Density-matrix bounds for triplet BeSi as its bond stretches, (6e, 8o)

The bond length is set to r = 1.8, 2.13, 2.6, 3.1, 3.6, 4.3 and 5.3 Å. At each point H is the Coulomb Hamiltonian of 6 electrons in the 8 natural orbitals of a ³A₂ CASSCF/cc-pVDZ solution, with 6 inner orbitals (4 a₁, 1 b₁, 1 b₂) kept full. This finite model is defined by its integrals in double precision, and its lower bounds say nothing about the continuum.

Orbitals at 2.13 Å (C2v labels; main atomic weights; outer means beyond the valence shells):
1 (a₁): σ; Si 3s 77%, Be 2s 16%
2 (a₁): σ; Be 2s 46%, Si 3p 35%
3 (b₁), 4 (b₂): Si 3pπ
5 (a₁): nonbonding σ; Si 3p 43%, Be 2p 29%
6 (b₁), 7 (b₂): π*; Be 2p 73%, Si 3p 11%, non-valence 16%
8 (a₁): partly outer σ

E(r) is H's lowest triplet eigenvalue, in millihartree (mEh) from −303.429 hartree. The correlation energy will mean its depth below Φ, the high-spin determinant of these orbitals with most weight in that state. How do the lower bounds hold up along this path, and what do they prove about its shape?

Energy bounds are rounded outwards (lower ones down, upper ones up). The gaps and percentages that follow come from the printed numbers, and are rounded up where marked ≤.

⟨H⟩ is linear in the one- and two-electron density matrices (the moments), so its minimum under conditions that every state obeys is a lower bound, here certified in interval arithmetic. The minimizing moments are called the optimum. With annihilators a, occupations n = a†a and their total N, ⟨B†B⟩ ≥ 0 for any linear combination B of monomials aa (D), a†a† (Q) or a†a (G). For aaa (T1) or a†aa (T2), the three-electron terms cancel in ⟨B†B + BB†⟩ ≥ 0. With S_z = S = 1, the sum rules are ⟨X(N↑ − 4)⟩ = ⟨X(N↓ − 2)⟩ = ⟨XS₊⟩ = 0 for X = 1 or a†a.

Full CI gives the trial state Ψ (³A₂), which is numerically exact, so the gaps below are the lower bounds' own slack.
r | natural occupations | weight of Φ | correlation energy | E ≤
1.8 Å | 1.96 1.77 0.99 0.99 0.19 0.04 0.04 0.02 | 0.84 | 82.1 | −51.022
2.13 Å | 1.96 1.75 0.99 0.99 0.22 0.04 0.04 0.02 | 0.82 | 83.2 | −83.190
2.6 Å | 1.96 1.77 0.99 0.99 0.18 0.04 0.04 0.03 | 0.84 | 72.5 | −67.627
3.1 Å | 1.96 1.80 1.00 1.00 0.10 0.05 0.05 0.04 | 0.87 | 59.5 | −51.493
3.6 Å | 1.96 1.81 1.00 1.00 0.07 0.06 0.06 0.04 | 0.88 | 57.5 | −47.555
4.3 Å | 1.96 1.81 1.00 1.00 0.07 0.06 0.06 0.04 | 0.88 | 57.5 | −46.667
5.3 Å | 1.96 1.81 1.00 1.00 0.07 0.06 0.06 0.04 | 0.88 | 57.5 | −46.384

Lower bounds, with each gap as a share of the correlation energy:
r | DQ | DQG | DQG+T1 | DQG+T1+T2
1.8 Å | −349 (363%) | −65.80 (18%) | −61.00 (12%) | −51.763 (0.90%)
2.13 Å | −400 (381%) | −98.81 (19%) | −93.65 (13%) | −84.022 (1.0%)
2.6 Å | −447 (523%) | −83.09 (21%) | −77.99 (14%) | −68.591 (1.3%)
3.1 Å | −529 (803%) | −59.27 (13%) | −56.59 (8.6%) | −51.814 (0.54%)
3.6 Å | −570 (909%) | −50.04 (4.3%) | −48.847 (2.2%) | −47.608 (0.092%)
4.3 Å | −630 (1014%) | −47.260 (1.0%) | −46.918 (0.44%) | −46.674 (0.012%)
5.3 Å | −704 (1144%) | −46.542 (0.27%) | −46.426 (0.073%) | −46.386 (≤ 0.0035%)
mean seconds | 0.5 | 0.9 | 1.6 | 11

Next is the DQG optimum, uncertified. An eigenvalue is the least value of a condition's mean square over B with coefficients of norm 1 (– if above −10⁻⁵). At 2.6 Å another triplet is so close that the optimum may resemble a mixture of states.
r | DQG gap | largest difference from Ψ's occupations | T1 eigenvalue | T2 eigenvalue | gap closed by T1
1.8 Å | 14.778 | 0.063 | −0.015 | −0.028 | 32%
2.13 Å | 15.62 | 0.088 | −0.014 | −0.032 | 33%
2.6 Å | 15.463 | 0.12 | −0.017 | −0.034 | 33%
3.1 Å | 7.777 | 0.069 | −0.015 | −0.026 | 34%
3.6 Å | 2.485 | 0.010 | −0.0065 | −0.014 | 48%
4.3 Å | 0.593 | 0.0021 | −0.0055 | −0.014 | 58%
5.3 Å | 0.158 | 0.0010 | −0.0081 | −0.023 | 73%

At 2.13 Å, where the DQG gap is largest in mEh, Ψ has the leading weights |22110000⟩ 0.823, |20112000⟩ 0.073, |21111000⟩ 0.030 (digits are occupations of that point's natural orbitals, in order). The DQG optimum violates T2, for example on orbitals 1, 2 [σ] and 5 [nonbonding σ]. For B = a†₁↓a₅↑a₂↑ (braces are anticommutators), {B†, B} = (1−n₁↓)n₂↑n₅↑ + n₁↓(1−n₂↑)(1−n₅↑) = n₁↓ − n₁↓n₂↑ − n₁↓n₅↑ + n₂↑n₅↑ has the mean 0.015 in Ψ, but −0.010 in that optimum. Alone, this inequality gives E ≥ −98.71, closing 0.6% of the gap.

That optimum also violates T1, for example on orbitals 1 [σ], 3 [Si 3pπ] and 6 [π*]. For B = a₆↑a₃↑a₁↓, {B†, B} = n₁↓n₃↑n₆↑ + (1−n₁↓)(1−n₃↑)(1−n₆↑) = 1 − n₁↓ − n₃↑ − n₆↑ + n₁↓n₃↑ + n₁↓n₆↑ + n₃↑n₆↑ has the mean 0.007 in Ψ, but −0.008 in that optimum. Alone, this inequality gives E ≥ −98.74, closing 0.4% of the gap.

At 5.3 Å, Ψ has the leading weights |22110000⟩ 0.881, |20112000⟩ 0.032, |20110200⟩ 0.031. The DQG optimum violates T2, for example on orbitals 2 [Be 2sσ], 6 [Be 2pπ] and 8 [Si 3pσ]. Take B₁ = a†₂↑a₈↑a₆↑ and B₂ = a†₆↓a₈↑a₂↓.
rounded mean of | Ψ | DQG
{B₁†, B₁} = (1−n₂↑)n₆↑n₈↑ + n₂↑(1−n₆↑)(1−n₈↑) = n₂↑ − n₂↑n₆↑ − n₂↑n₈↑ + n₆↑n₈↑ | 0.881 | 0.913
{B₂†, B₂} = n₂↓(1−n₆↓)n₈↑ + (1−n₂↓)n₆↓(1−n₈↑) | 0.053 | 0.018
{B₁†, B₂} = [n₈↑ + (1−n₈↑)]a†₆↑a†₆↓a₂↓a₂↑ = a†₆↑a†₆↓a₂↓a₂↑ | −0.171 | −0.170
In the last column the cross term's size exceeds the Cauchy–Schwarz limit √(0.913×0.018) = 0.128. For B = B₁ + 4B₂, ⟨B†B + BB†⟩ = 0.913 + 16×0.018 − 8×0.170 = −0.159, against 0.361 in Ψ. Alone, this 2×2 block, the better of two tried, gives E ≥ −46.538, closing 2.5% of the gap.

One point's lower bound and another's upper bound enclose E(5.3 Å) − E(2.13 Å), which the trial energies put at 36.806.
conditions | at least | at most | width over that
DQG | −46.542 − (−83.190) = 36.648 | −46.384 − (−98.81) = 52.426 | 43%
DQG+T1 | −46.426 − (−83.190) = 36.764 | −46.384 − (−93.65) = 47.266 | 29%
DQG+T1+T2 | −46.386 − (−83.190) = 36.804 | −46.384 − (−84.022) = 37.638 | 2.3%
DQG proves that 2.13 Å is the lowest of these points in this orbital space, whereas DQ cannot rule out 1.8 Å, 2.6 Å, 3.1 Å, 3.6 Å, 4.3 Å or 5.3 Å.